The anatomy of a DQG certificate for vinylallene (C₅H₆) with its H1–C1–C2–C3 dihedral at 80°, (10e, 10o)

The model geometry is Cs, with these bond lengths in Å: C1–C2 1.33; C2–C3 1.45; C3–C4 1.31; C4–C5 1.29; C1–H1 1.08; C1–H2 1.08; C2–H3 1.08; C3–H4 1.08; C5–H5, C5–H6 1.08. Angles: C3–C4–C5 180°, C4–C3–C2 123°, C1–C2–C3 123°, H4–C3–C2 117°, H3–C2–C3 116°, H1–C1–C2 122°, H2–C1–C2 122°, H5–C5–C4 122°. Dihedrals: H5–C5–C3–C2 −90°, C4–C3–C2–C1 180°, H4–C3–C2–C1 0°, H3–C2–C3–C4 0°, H1–C1–C2–C3 0°, H2–C1–C2–C3 180°. From there the two halves turn rigidly about C1–C2, until the dihedral H1–C1–C2–C3 is 80°. H is the Coulomb Hamiltonian of 10 electrons in the 10 natural orbitals of a singlet CASSCF/6-31G solution, with 13 inner orbitals kept full. This finite model is defined by its integrals in double precision, and its lower bounds say nothing about the continuum.

Orbitals (main atomic weights):
1: σ(C1–C2); C1 2p 35%, C2 2p 34%, C2 2s 15%
2: σ(C4–C5); C5 2p 39%, C4 2p 27%, C4 2s 22%
3: π(C4–C5); C5 2p 53%, C4 2p 46%
4: π(C2–C3, C3–C4); C3 2p 51%, C4 2p 33%
5: nonbonding; C1 2p 48%, C2 2p 33%
6: nonbonding; C1 2p 45%, C2 2p 34%
7: π*(C2–C3, C3–C4); C3 2p 47%, C4 2p 36%
8: π*(C4–C5); C4 2p 51%, C5 2p 47%
9: σ*(C4–C5); C4 2s 35%, C5 2p 25%, C5 2s 23%
10: σ*(C1–C2); C1/C2 2p 47%, C1 2s 25%

The determinant Φ with occupations |2222200000⟩ lies at −192.5342 hartree. E is H's lowest singlet eigenvalue, in millihartree (mEh) from there, and −E will be called the correlation energy. Which spin and symmetry blocks of the D, Q and G conditions carry the lower bound, and which squares hold its slack?

Energy bounds are rounded outwards (lower ones down, upper ones up). The gaps and percentages that follow come from the printed numbers, except the channels' shares in Φ and Ψ, which are rounded to add up to 100%.

⟨H⟩ is linear in the one- and two-electron density matrices (the moments), so its minimum under conditions that every state obeys is a lower bound, here certified in interval arithmetic. The minimizing moments are called the optimum. With annihilators a, occupations n = a†a and their total N, ⟨B†B⟩ ≥ 0 for any linear combination B of monomials aa (D), a†a† (Q) or a†a (G). The moments are spin-invariant, and obey the sum rules ⟨X(N − 10)⟩ = ⟨XS_z⟩ = 0 for X = 1 or a†a. So the 10 electrons form 15 singlet and 30 triplet pairs, as do the 10 holes. The singlet operators are P(p,q) = (a_p↑a_q↓ + a_q↑a_p↓)/√2, P(p,p) = a_p↑a_p↓ and C(p,q) = (a†_p↑a_q↑ + a†_p↓a_q↓)/√2, and the triplets are represented by R(p,q) = a_p↑a_q↑ and M(p,q) = a†_p↑a_q↓. Each condition thus splits into a singlet and a triplet channel, which are matrices with a row for each operator.

Full CI (19,404 singlet functions) gives a state Ψ with the leading weights |2222200000⟩ 0.675, |2222020000⟩ 0.215, |2221111000⟩ 0.031, |2202200200⟩ 0.020, |2220202000⟩ 0.013, |2202020200⟩ 0.0065 and occupations 1.986, 1.983, 1.929, 1.918, 1.492, 0.508, 0.082, 0.071, 0.017, 0.014. Ψ proves E ≤ −170.82 and is numerically exact, so a lower bound's gap to that is its own slack. DQG gives E ≥ −188.32 in 8.5 s, a gap of 17.50 mEh, or 10% of the correlation energy.

The multipliers found write H − L = Σ w B†B, with L the bound and w ≥ 0 in mEh, up to the sum rules and the spin average. So in Φ the squares add up to −L = 188.32 mEh. These are the largest, with the leading terms of each normalized B (all such details are uncertified).
block | terms of B that annihilate Φ | its other terms | w | ⟨B†B⟩ in Φ | product
G singlet | 0.88 C(2,9) + 0.36 C(3,8) + … | 0.15 C(8,3) − 0.12 C(4,4) + 0.08 C(9,2) + 0.05 C(2,2) + 0.05 C(1,1) + … | 1246 | 0.032 | 39.9
G singlet | 0.95 C(1,10) − 0.19 C(5,6) + … | −0.16 C(6,5) + 0.07 C(10,1) − 0.07 C(5,5) − 0.04 C(7,5) − 0.04 C(6,4) + … | 952 | 0.034 | 32.4
G triplet | 0.89 M(4,7) − 0.21 M(10,10) + 0.18 M(2,2) + … | −0.15 M(7,4) − 0.08 M(6,5) + 0.03 M(7,5) + 0.03 M(6,4) + … | 369 | 0.029 | 10.7
D singlet | 0.58 P(10,10) + 0.44 P(6,6) + 0.35 P(6,7) + … | 0.27 P(5,5) + 0.08 P(4,5) + 0.05 P(1,1) + … | 128 | 0.083 | 10.6
That is 50% of the sum.

In Ψ they add up to the gap, and the bound would be exact if every B annihilated Ψ. These are the largest there.
block | terms of B that annihilate Φ | its other terms | w | ⟨B†B⟩ in Ψ | product
G triplet | 0.49 M(10,10) − 0.42 M(2,2) − 0.39 M(9,9) + … | −0.06 M(7,4) − 0.02 M(8,3) − 0.02 M(6,5) − 0.02 M(9,2) + 0.02 M(6,4) + … | 513 | 0.0019 | 0.975
G singlet | 0.60 C(2,7) + 0.42 C(4,9) − 0.29 C(2,6) + … | 0.06 C(7,2) + 0.04 C(9,4) − 0.03 C(6,2) − 0.03 C(9,5) − 0.02 C(2,2) + … | 189 | 0.0046 | 0.869
D triplet | 0.93 R(2,9) + 0.33 R(3,8) + … | none above 0.01 | 874 | 0.0010 | 0.874
G triplet | 0.89 M(4,7) − 0.21 M(10,10) + 0.18 M(2,2) + … | −0.15 M(7,4) − 0.08 M(6,5) + 0.03 M(7,5) + 0.03 M(6,4) + … | 369 | 0.0020 | 0.738
That is 20% of the sum.

Each channel's share of those two sums, over all its squares before rounding, and the bound without it:
channel | rows | in Φ | in Ψ | E ≥ without it | factor on the gap
D singlet | 55 | 12% | 6% | −193.5 | ×1.30
D triplet | 45 | < 1% | 9% | −189.55 | ×1.07
Q singlet | 55 | 13% | 8% | −194.1 | ×1.33
Q triplet | 45 | < 1% | 1% | −188.43 | ×1.01
G singlet | 100 | 57% | 49% | −2646 | ×141
G triplet | 100 | 18% | 27% | −207.0 | ×2.07

Without the G singlet, the optimum violates G, for example on orbitals 1 [σ(C1–C2)], 2 [σ(C4–C5)] and 10 [σ*(C1–C2)]. Take B₁ = n₁↑, B₂ = n₂↓ and B₃ = n₁₀↑.
rounded mean of | Ψ | optimum
B₁†B₁ = n₁↑ | 0.993 | 0.501
B₂†B₂ = n₂↓ | 0.991 | 0.500
B₃†B₃ = n₁₀↑ | 0.007 | 0.499
B₁†B₂ = n₁↑n₂↓ | 0.984 | 0.500
B₁†B₃ = n₁↑n₁₀↑ | 0.001 | 0.002
B₂†B₃ = n₂↓n₁₀↑ | 0.007 | 0.496
For B = B₁ − B₂ + B₃, the last column gives ⟨B†B⟩ = 0.501 + 0.500 + 0.499 − 2×0.500 + 2×0.002 − 2×0.496 = −0.488, against 0.011 in Ψ.

Without the G triplet, the optimum violates G, for example on orbitals 3 [π(C4–C5)] and 7 [π*(C2–C3, C3–C4)]. Take B₁ = a†₇↑a₇↓ and B₂ = a†₃↑a₃↓.
rounded mean of | Ψ | optimum
B₁†B₁ = (1−n₇↑)n₇↓ = n₇↓ − n₇↑n₇↓ | 0.019 | 0.003
B₂†B₂ = (1−n₃↑)n₃↓ = n₃↓ − n₃↑n₃↓ | 0.006 | 0.001
B₁†B₂ = a†₇↓a₇↑a†₃↑a₃↓ = a†₃↑a†₇↓a₇↑a₃↓ | 0.000 | 0.011
In the last column the cross term's size exceeds the Cauchy–Schwarz limit √(0.003×0.001) = 0.002. For B = B₁ − B₂, ⟨B†B⟩ = 0.003 + 0.001 − 2×0.011 = −0.018, against 0.025 in Ψ.

Without the Q singlet, the optimum violates Q, for example on orbitals 1 [σ(C1–C2)] and 5, 6 [nonbonding]. Take B₁ = a†₆↑a†₆↓, B₂ = a†₅↑a†₅↓ and B₃ = a†₁↑a†₁↓.
rounded mean of | Ψ | optimum
B₁†B₁ = (1−n₆↑)(1−n₆↓) = 1 − n₆↑ − n₆↓ + n₆↑n₆↓ | 0.725 | 0.705
B₂†B₂ = (1−n₅↑)(1−n₅↓) = 1 − n₅↑ − n₅↓ + n₅↑n₅↓ | 0.233 | 0.237
B₃†B₃ = (1−n₁↑)(1−n₁↓) = 1 − n₁↑ − n₁↓ + n₁↑n₁↓ | 0.004 | 0.008
B₁†B₂ = a₆↓a₆↑a†₅↑a†₅↓ = a†₅↑a†₅↓a₆↓a₆↑ | −0.409 | −0.405
B₁†B₃ = a₆↓a₆↑a†₁↑a†₁↓ = a†₁↑a†₁↓a₆↓a₆↑ | −0.005 | −0.030
B₂†B₃ = a₅↓a₅↑a†₁↑a†₁↓ = a†₁↑a†₁↓a₅↓a₅↑ | 0.003 | −0.010
For B = B₁ + 2B₂ + 2B₃, the last column gives ⟨B†B⟩ = 0.705 + 4×0.237 + 4×0.008 − 4×0.405 − 4×0.030 − 8×0.010 = −0.135, against 0.041 in Ψ.

Without the D singlet, the optimum violates D, for example on orbitals 5, 6 [nonbonding] and 10 [σ*(C1–C2)]. Take B₁ = a₅↓a₅↑, B₂ = a₆↓a₆↑ and B₃ = a₁₀↓a₁₀↑.
rounded mean of | Ψ | optimum
B₁†B₁ = n₅↑n₅↓ | 0.725 | 0.712
B₂†B₂ = n₆↑n₆↓ | 0.233 | 0.236
B₃†B₃ = n₁₀↑n₁₀↓ | 0.004 | 0.007
B₁†B₂ = a†₅↑a†₅↓a₆↓a₆↑ | −0.409 | −0.406
B₁†B₃ = a†₅↑a†₅↓a₁₀↓a₁₀↑ | −0.006 | −0.032
B₂†B₃ = a†₆↑a†₆↓a₁₀↓a₁₀↑ | 0.004 | −0.005
For B = B₁ + 2B₂ + 2B₃, the last column gives ⟨B†B⟩ = 0.712 + 4×0.236 + 4×0.007 − 4×0.406 − 4×0.032 − 8×0.005 = −0.108, against 0.045 in Ψ.

Without the D triplet, the optimum violates D, for example on orbitals 2 [σ(C4–C5)] and 9 [σ*(C4–C5)]. For B = a₉↑a₂↑, B†B = n₂↑n₉↑ has the mean 0.0014 in Ψ, but −0.0006 in that optimum.